Blume–Capel model on the NbO net, with J₁, J₂, h and D

The infinite NbO net consists of the integer points (x, y, z) with one or two odd coordinates, with metric R² = x² + y² + z². Each site has a spin S = 0 or ±1, and H = Σ J SᵢSⱼ + Σ D Sᵢ² − Σ h Sᵢ, counting each pair once, with couplings labelled by symmetry class.

class | R² | example | pairs per site
1 | 1 | (1,0,0) to (1,1,0) | 2
2 | 2 | (1,0,0) to (0,1,0) | 4

Bound the ground-state energy per site, E₀, for (J₁, J₂, h, D) = (4, 3, 10, 10), (−20, 16, 41, 15), (5, 3, 2, 1) and (−12, 12, 34, 31).

With spatial averages M = ⟨S⟩, Q = ⟨S²⟩ and C = ⟨SᵢSⱼ⟩, the energy per site is E = 2J₁C₁ + 4J₂C₂ − hM + DQ. An inequality that holds in every state of a small cluster can be averaged over all the cluster's symmetry images. That makes it a linear constraint on these moments in any configuration, periodic or not. Below, a, b, c, … are the values on a cluster's sites, in order, and brackets give the classes of their pairs. Each step adds a constraint that the last optimum violates, and minimizes E again. The steps were picked from a wider search, with the final certificate known.

For (4, 3, 10, 10), E = −10M + 10Q + 8C₁ + 12C₂. Term by term, E ≥ −30 at the moments (M, Q, C₁, C₂) = (1, 0, −1, −1).
On the site a (1,0,0), the integer N = a has ⟨N⟩ = M and ⟨N²⟩ = Q, so N(N−1) ≥ 0 gives L₁ = −M + Q ≥ 0. It was −1 at the last optimum; now linear programming gives E ≥ −20 at (1, 1, −1, −1).
On (1,0,0), (0,1,0) [in class 2], (a+b)(a+b−1) ≥ 0 gives L₂ = −M + Q + C₂ ≥ 0. It was −1; now E ≥ −10 at (0, 1, −1, −1).
On the right triangle a (1,0,0), b (0,1,0), c (1,1,0) [ac, bc in class 1; ab in 2], (a+b+c)(a+b+c−1) ≥ 0 gives L₃ = −3M + 3Q + 4C₁ + 2C₂ ≥ 0. It was −3; now E ≥ −4 at (0, 1, −1/4, −1).
On (1,0,0), (0,1,0), (0,0,1) [all pairs in class 2], (a+b+c)(a+b+c−1) ≥ 0 gives L₄ = −M + Q + 2C₂ ≥ 0. It was −1; now E ≥ 0 at (1, 1, 0, 0).
The certificate is E = 2L₃ + 4L₄, in which no term is negative. From above, a search of periodic cells suggests S = 0 everywhere. Per cell SᵢSⱼ sums to 0 over 6 and 0 over 12 pairs, and the moments are (0, 0, 0, 0), so E₀ = 0.
Relative to the ordering energy (a uniformly random configuration’s energy minus this one’s), 20/3, the gap went 450%, 300%, 150%, 60%, 0, and dropping one constraint reopens it to 120% (L₃) or 60% (L₄). In this structure (0,0,1) and its periodic copies can each change at no cost, and no two share a term, so the residual entropy is at least (1/3) ln 2 per site.

For (−20, 16, 41, 15), E = −41M + 15Q − 40C₁ + 64C₂. With L₁ to L₄, E ≥ −66 at (1, 1, 1, 0).
On the sites of L₃, (a+b−c)(a+b−c−1) ≥ 0 gives L₅ = −M + 3Q − 4C₁ + 2C₂ ≥ 0. It was −2; now E ≥ −46 at (1, 1, 1/2, 0).
On the sites of L₂, −a − b + ab ≥ −1 in all 3² states, so L₆ = 1 − 2M + C₂ ≥ 0. It was −1; now E ≥ −40 at (1/3, 1, 1/2, −1/3).
On the sites of L₃, ab − ac − bc ≥ −1 in all 3³ states, so L₇ = 1 − 2C₁ + C₂ ≥ 0. It was −1/3; now E ≥ −100/3 at (1/3, 1, 1/3, −1/3).
The certificate is E + 100/3 = (47/3)L₄ + (38/3)L₆ + 20L₇ + (2/3)(1 − Q). Take S = −1 at (0,1,0), (0,1,1); otherwise S = +1, with periods (2,0,0), (0,2,0), (0,0,2) (6-site cell). Per cell SᵢSⱼ sums to 4 over 12 and −8 over 24 pairs, which matches the optimum, so E₀ = −100/3.
Relative to the ordering energy, 10 + 100/3 = 130/3, the gap went 75%, 29%, 15%, 0, and dropping one constraint reopens it to 36% (L₄), 29% (L₆) or 15% (L₇). For general couplings the multipliers are (2J₁ + 8J₂ − h)/3 on L₄, (2h − J₁ − 4J₂)/3 on L₆, −J₁ on L₇ and (2J₁ + 8J₂ − h − 3D)/3 on (1 − Q). Varying J₂ alone, the proof holds for 63/4 ≤ J₂ ≤ 51/2.

For (5, 3, 2, 1), E = −2M + Q + 10C₁ + 12C₂. With L₁ to L₇, E ≥ −19 at (−1, 1, −1, −1).
On the sites of L₄, (a+b+c)(a+b+c+1) ≥ 0 gives L₈ = M + Q + 2C₂ ≥ 0. It was −2; now E ≥ −11 at (−1/2, 1, −1, −1/4).
On the sites of L₃, (a+b+c)(a+b+c+1) ≥ 0 gives L₉ = 3M + 3Q + 4C₁ + 2C₂ ≥ 0. It was −3; now E ≥ −10 at (0, 1, −1/2, −1/2).
On the sites of L₄, ab + ac + bc ≥ −1 in all 3³ states, so L₁₀ = 1 + 3C₂ ≥ 0. It was −1/2; now E ≥ −53/6 at (0, 1, −7/12, −1/3).
On the sites of L₃, ab + ac + bc ≥ −1 in all 3³ states, so L₁₁ = 1 + 2C₁ + C₂ ≥ 0. It was −1/2; now E ≥ −7 at (1/3, 1, −1/3, −1/3).
The certificate is E + 7 = (2/3)L₃ + (7/3)L₁₀ + (11/3)L₁₁ + (1 − Q). Take S = −1 where y + z ≡ 0 mod 2; otherwise S = +1 (3-site cell). Per cell SᵢSⱼ sums to −2 over 6 and −4 over 12 pairs, which matches the optimum, so E₀ = −7.
Relative to the ordering energy, 2/3 + 7 = 23/3, the gap went 157%, 52%, 39%, 24%, 0, and dropping one constraint reopens it to 6.5% (L₁₀) or 24% (L₁₁). Dropping just L₃ costs nothing. For general couplings the multipliers are h/3 on L₃, (4J₂ − J₁)/3 on L₁₀, (3J₁ − 2h)/3 on L₁₁ and h − D on (1 − Q). Varying h alone, the proof holds for 1 ≤ h ≤ 15/2. Below 1 the structure is beaten by S = −1 at (0,1,0); S = +1 at (0,0,1); otherwise S = 0, with periods (1,1,1), (1,−1,1), (−1,1,1) (3-site cell), with moments (0, 2/3, −1/3, −1/3).

For (−12, 12, 34, 31), E = −34M + 31Q − 24C₁ + 48C₂. With L₁ to L₁₁, E ≥ −8 at (2/5, 4/5, 2/5, −1/5).
On the tetrahedron a (1,0,0), b (0,1,0), c (1,1,0), d (0,0,1), add these lines, whose means follow the arrows:
  −(a + b + d) → −3M
  a² + b² → 2Q
  −(ac + bc) → −2C₁
  2ab + ad + bd → 4C₂
Over 3⁴ states the least sum is −1, so L₁₂ = 1 − 3M + 2Q − 2C₁ + 4C₂ ≥ 0. It was −1/5; now E ≥ −15/2 at (1/2, 1/2, 1/4, 0).
On the sites of L₄, (a+b+c−1)(a+b+c−2) ≥ 0 gives L₁₃ = 2 − 9M + 3Q + 6C₂ ≥ 0. It was −1; now E ≥ −20/3 at (1/3, 2/3, 1/3, −1/6).
The certificate is E + 20/3 = 8L₄ + (7/2)L₅ + 5L₁₂ + (5/6)L₁₃. Take S = −1 at (0,0,1); S = 0 at (1,0,1), (0,1,1); otherwise S = +1, with periods (2,0,0), (0,2,0), (0,0,2) (6-site cell). Per cell SᵢSⱼ sums to 4 over 12 and −4 over 24 pairs, which matches the optimum, so E₀ = −20/3.
Relative to the ordering energy, 62/3 + 20/3 = 82/3, the gap went 4.9%, 3.0%, 0, and dropping one constraint reopens it to 7.5% (L₄), 20% (L₅), 2.0% (L₁₂) or 3.0% (L₁₃). As M = 1/3 + (1/2)L₄ − (1/6)L₁₃, any configuration within ε of E₀ has 1/3 − (1/5)ε ≤ M ≤ 1/3 + (1/16)ε.

The searches whose results were kept took 0.5 s.